The magnetization curve of the spin-1 Heisenberg trimerized chain

Each cell n ∈ ℤ has spins aₙ, bₙ and cₙ of length 1 (ħ = 1), and

H = H₀ − h Sᶻ_total, with H₀ = Σₙ [aₙ·bₙ + bₙ·cₙ − 0.75 cₙ·aₙ₊₁].

Bound M, the ground state's Sᶻ per cell, for h ≥ 0.

Bounds on energies, M and h are rounded outwards (lower ones down, upper ones up). Widths come from the printed bounds.

Let e(h) be the ground-state energy per cell. At h = 1.5, the translates of

K = 0.3 a₁·b₁ + 0.7 a₂·b₂ + b₁·c₁ − 0.75 c₁·a₂ − 0.3 aᶻ₁ − 1.2 aᶻ₂ − 0.9 bᶻ₁ − 0.6 bᶻ₂ − 1.5 cᶻ₁

add up to H. The lowest sectors of K begin at −4.611 for total Sᶻ = 0 (51 states), −5.064 for 1 (45), −5.0703 for 2 (30) and −4.769 for 3 (15). So e(1.5) ≥ −5.071.

Below, L ≤ e comes in the same way from clusters of up to seven spins, with optimized weights. These are separate certificates, which are not printed, and L(1.5) = −5.055 improves on the bound from K. A matrix-product state with ⟨H₀⟩ ≤ ε and magnetization m (both rounded safely) gives e ≤ U = ε − hm, rounded up. Reversing all spins shows that M ≥ 0 for h > 0. A ground state at h is a trial state at h′, so (h′ − h)M ≤ U(h) − L(h′), and the best h′ on each side gives the last column. A cluster certificate proves M = 3 for h > 3.001.

h | ε | m | U | L | proved M
0 | −3.5416 | 1 | −3.5416 | −3.574 | within ±1.01
0.25 | −3.5416 | 1 | −3.7916 | −3.803 | 0.87 to 1.01
0.5 | −3.5416 | 1 | −4.0416 | −4.0481 | 0.954 to 1.012
0.75 | −3.5416 | 1 | −4.2916 | −4.2972 | 0.977 to 1.018
1 | −3.5416 | 1 | −4.5416 | −4.548 | 0.987 to 1.027
1.25 | −3.5416 | 1 | −4.7916 | −4.8002 | 0.991 to 1.045
1.5 | −3.5416 | 1 | −5.0416 | −5.055 | 0.993 to 1.090
1.75 | −3.3233 | 1.1257 | −5.2932 | −5.314 | 0.99 to 1.51
2 | −2.4157 | 1.6121 | −5.6399 | −5.67 | 1.30 to 1.91
2.25 | −1.6049 | 2 | −6.1049 | −6.117 | 1.73 to 2.05
2.5 | −1.6049 | 2 | −6.6049 | −6.617 | 1.95 to 2.09
2.75 | −0.9363 | 2.2468 | −7.115 | −7.127 | 1.99 to 2.55
3 | 1.25 | 2.99999 | −7.74997 | −7.75001 | 2.49 to 3
3.25 | 1.25 | 3 | −8.5 | −8.5 | 3

The trial energy −3.5416 − h exceeds L(0) by at most 0.0324 and L(1.5) by at most 0.0134, so 1 − 0.0324/h ≤ M ≤ 1 + 0.0134/(1.5 − h) in between. For 0.375 ≤ h ≤ 1.125, this keeps M within 0.91 to 1.04, where 1 is 1/3 of saturation. The trial state at h = 0 has, averaged over n, ⟨aᶻₙ⟩ = 0.820, ⟨bᶻₙ⟩ = −0.639, ⟨cᶻₙ⟩ = 0.820, ⟨aₙ·bₙ⟩ = −1.461, ⟨bₙ·cₙ⟩ = −1.461 and ⟨cₙ·aₙ₊₁⟩ = 0.825.

The trial states stay at m ≈ 2 (2/3 of saturation) from h = 2.25 to 2.5, but with U − L up to 0.0121 there, M is held only loosely. The trial state at h = 2.25 has, averaged over n, ⟨aᶻₙ⟩ = 0.856, ⟨bᶻₙ⟩ = 0.287, ⟨cᶻₙ⟩ = 0.856, ⟨aₙ·bₙ⟩ = −0.471, ⟨bₙ·cₙ⟩ = −0.471 and ⟨cₙ·aₙ₊₁⟩ = 0.883.

At h = 0.75, the rows 0.25 and 1.5 give (−3.803 + 4.2916)/0.5 ≤ M ≤ (−4.2916 + 5.055)/0.75. That interval depends on the cluster (a run of sites in the order a₁, b₁, c₁, a₂, …) as follows.

best of up to three clusters of each length, by the sum of both L | L(0.25) | L(1.5) | M(0.75) | width, as a part of saturation | time
a₁…a₂ | −3.85 | −5.145 | 0.88 to 1.14 | 8.7% | 0.09 s
c₁…a₃ | −3.818 | −5.093 | 0.94 to 1.07 | 4.3% | 0.1 s
b₁…a₃ | −3.816 | −5.064 | 0.951 to 1.030 | 2.6% | 0.6 s
first table (up to 7 spins) | −3.803 | −5.055 | 0.977 to 1.018 | 1.4% | 0.7 s

The rounded table can't prove an exactly flat plateau, but it limits how wide one can be. A state of magnetization M has ⟨H₀⟩ ≥ L + hM for every row of the first table. To be a ground state it must lie at or below every trial energy, which is possible only between the fields listed here for chosen values of M.

M | ⟨H₀⟩ ≥ | lowest h | highest h
0 | −3.574 | 0 | (−3.5416 + 3.574)/1 ≤ 0.04
1 | −3.5472 | 0 | (−3.3233 + 3.5472)/(1.1257 − 1) ≤ 1.79
2 | −1.617 | (−1.617 + 2.4157)/(2 − 1.6121) ≥ 2.05 | (−0.9363 + 1.617)/(2.2468 − 2) ≤ 2.76